Casimir inequalities for a spin-½ Heisenberg strip with two sites, three triangles and one hexagon per cell

Each cell n ∈ ℤ has spins aₙ and bₙ of length ½ (ħ = 1), and

H = Σₙ [aₙ·bₙ + bₙ·aₙ₊₂ + aₙ·aₙ₊₁ + aₙ·aₙ₊₂ + bₙ·bₙ₊₂].

Bound the ground-state energy per cell, e, in exact rationals by adding angular momenta.

Bounds and percentage ranges are rounded outwards (lower ends down, upper ends up), but a fraction's decimal after ≈ is rounded to the nearest. The gap and percentages come from the printed bounds.

Averaged over n, let x = ⟨aₙ·bₙ + bₙ·aₙ₊₂⟩/2, y = ⟨aₙ·aₙ₊₁⟩, z = ⟨aₙ·aₙ₊₂⟩ and u = ⟨bₙ·bₙ₊₂⟩, so that e = 2x + y + z + u. A block here is two groups of spins, with one coupling inside each and one between them. The pairs in a group of total length A add up to [A(A + 1) − Σs(s + 1)]/2, and groups of lengths A ≥ B have a scalar product in [−B(A + 1), AB]. A block's lowest level, averaged over its images under the lattice's symmetries, is a linear inequality on the means, and a linear program combines these.

Single bonds give x ≥ −3/4, y ≥ −3/4, z ≥ −3/4 and u ≥ −3/4, so e ≥ −3/2 − 3/4 − 3/4 − 3/4 = −15/4 = −3.75.

Blocks of three spins:
- (b₁ + a₃ + b₃)² ≥ 3/4 (spin ½ or more) puts its three pairs' sum at or above (3/4 − 3×3/4)/2, so 2x + u ≥ −3/4 (the last optimum had −9/4).
- (a₁ + a₂ + a₃)² ≥ 3/4 (spin ½ or more) puts its three pairs' sum at or above (3/4 − 3×3/4)/2, so 2y + z ≥ −3/4 (was −9/4).
- a₃·(a₁ + a₅) ≥ −½×(1 + 1), so z ≥ −1/2 (was −3/4).
Then e = (2x + u) + (1/2)(2y + z) + (1/2)z ≥ −3/4 − 3/8 − 1/4 = −11/8 = −1.375. An optimal point is x = −1/8, y = −1/8, z = −1/2, u = −1/2. Such blocks of four, five or six gain nothing in x, y, z and u alone.

Bring in the uncoupled p = ⟨aₙ·bₙ₊₂ + bₙ·aₙ₊₄⟩/2 and q = ⟨bₙ·bₙ₊₄⟩, which must cancel in the end:
- (a₁ + b₁ + a₃)² ≥ 3/4 (spin ½ or more) puts its three pairs' sum at or above (3/4 − 3×3/4)/2, so 2x + z ≥ −3/4.
- With b₁ + a₃ + a₅ + b₅ of length 0, 1 or 2, 4 b₃·(b₁ + a₃ + a₅ + b₅) + b₁·a₃ + b₁·a₅ + b₁·b₅ + a₃·a₅ + a₃·b₅ + a₅·b₅ is at least 0 − 3/2 = −3/2, −4 − 1/2 = −9/2 or −6 + 3/2 = −9/2, so 10x + z + 8u + 2p + q ≥ −9/2.
- With b₁ + a₃ of length 0 or 1, −2 b₅·(b₁ + a₃) + b₁·a₃ is at least 0 − 3/4 = −3/4 or −1 + 1/4 = −3/4, so x − 2p − 2q ≥ −3/4.
- (b₁ + b₃ + b₅)² ≥ 3/4 (spin ½ or more) puts its three pairs' sum at or above (3/4 − 3×3/4)/2, so 2u + q ≥ −3/4.
- a₁·b₃ ≤ ½×½, so p ≤ 1/4.
Then e = (5/13)(2x + z) + (3/26)(10x + z + 8u + 2p + q) + (1/13)(x − 2p − 2q) + (1/2)(2y + z) + (1/26)(2u + q) − (1/13)p ≥ −15/52 − 27/52 − 3/52 − 3/8 − 3/104 − 1/52 = −67/52 ≈ −1.2885. An optimal point is x = −7/52, y = −7/52, z = −25/52, u = −21/52, p = 1/4, q = 3/52.

Bring in the uncoupled r = ⟨aₙ·aₙ₊₄⟩, which must cancel in the end:
- With a₁ + a₃ of length 0 or 1, 2 (a₁ + a₃)·(b₁ + a₂ + a₅) + 5 a₁·a₃ is at least 0 − 15/4 = −15/4 or −5 + 5/4 = −15/4, so 4x + 4y + 7z + 2r ≥ −15/4.
- With a₁ + b₁ of length 0 or 1, −2 a₅·(a₁ + b₁) + a₁·b₁ is at least 0 − 3/4 = −3/4 or −1 + 1/4 = −3/4, so x − 2p − 2r ≥ −3/4.
Then e = (1/20)(4x + 4y + 7z + 2r) + (3/20)(2x + z) + (1/10)(10x + z + 8u + 2p + q) + (1/5)(2x + u) + (1/20)(x − 2p − 2q) + (1/20)(x − 2p − 2r) + (2/5)(2y + z) ≥ −3/16 − 9/80 − 9/20 − 3/20 − 3/80 − 3/80 − 3/10 = −51/40 = −1.275. An optimal point is x = −9/40, y = −9/40, z = −3/10, u = −3/10, p = 3/16, q = 3/40, r = 3/40.

All two-group blocks of up to six among nine consecutive spins (ordered a₁, b₁, a₂, …), with 13 unknowns, give e ≥ −1.2482 from 13 inequalities, a separate certificate that is not printed. The uncoupled p, q and r were picked with hindsight, by trying subsets of the means in this program's certificate.

From above, take products of blocks in which two groups at full length are coupled to their least total spin. The projection theorem gives the moments, and a bond between blocks has their product. Periods of 1, 2, 3 and 4 cells were searched.
- Single spins, repeated every four cells: point a₁, b₁, a₂, b₂ up and a₃, b₃, a₄, b₄ down. Then x = (4×1/4 − 4×1/4)/8 = 0, y = (2×1/4 − 2×1/4)/4 = 0, z = −1/4 and u = −1/4, so e ≤ −1/2 = −0.5.
- Pairs, repeated every cell: couple a₁ with b₁ to a singlet, so that ⟨a₁·b₁⟩ = −3/4. Then x = (−3/4 + 0)/2 = −3/8, y = 0, z = 0 and u = 0, so e ≤ −3/4 = −0.75.
- Up to four spins, repeated every four cells: couple a₁ + b₃ (spin 1) with b₁ + a₃ (spin 1) to a singlet, so that, for example, ⟨a₁·b₁⟩ = −1/2; likewise a₂ + b₄ with b₂ + a₄. Then x = (−4×1/2 + 2×1/4 + 2×0)/8 = −3/16, y = 0, z = (−2×1/2 + 2×0)/4 = −1/4 and u = (−2×1/2 + 2×0)/4 = −1/4, so e ≤ −7/8 = −0.875.

Numerically, weighted clusters of 13 spins certify e ≥ −1.105 (3 s for the best cluster tried), and a matrix-product state of bond dimension 32 certifies e ≤ −1.010 (1 s). The gap between the rational bounds −1.2482 (from all two-group blocks) and −7/8 is 0.373, about 37% of |e| ≈ 1.010. By the numerical bounds, the rational lower bound's own error is 38 to 64% of that gap.

The matrix-product state has x = −0.156, y = −0.122, z = −0.264, u = −0.311, p = 0.112, q = 0.056 and r = 0.038 (uncertified). Its excess over −51/40, which includes its own error, is the sum of each inequality's slack times its multiplier:

inequality | slack | multiplier | product
4x + 4y + 7z + 2r ≥ −15/4 | 0.866 | 1/20 | 0.043
2x + z ≥ −3/4 | 0.174 | 3/20 | 0.026
10x + z + 8u + 2p + q ≥ −9/2 | 0.468 | 1/10 | 0.047
2x + u ≥ −3/4 | 0.127 | 1/5 | 0.025
x − 2p − 2q ≥ −3/4 | 0.258 | 1/20 | 0.013
x − 2p − 2r ≥ −3/4 | 0.294 | 1/20 | 0.015
2y + z ≥ −3/4 | 0.242 | 2/5 | 0.097

These products, from the rounded means, add up to 0.266.

With coupling J on the u bonds, e = 2x + y + z + Ju. Keep to coupled pairs. Other blocks then matter too:
- a₃·(b₁ + a₂ + b₃ + a₄) ≥ −½×(2 + 1), so x + y ≥ −3/4.
- b₃·(b₁ + b₅) ≥ −½×(1 + 1), so u ≥ −1/2.

J | optimal x, y, z, u | e ≥
0 to 1/2 | −3/8, −3/8, 0, 0 | −9/8
1/2 to 4 | −1/8, −1/8, −1/2, −1/2 | −7/8 − (1/2)J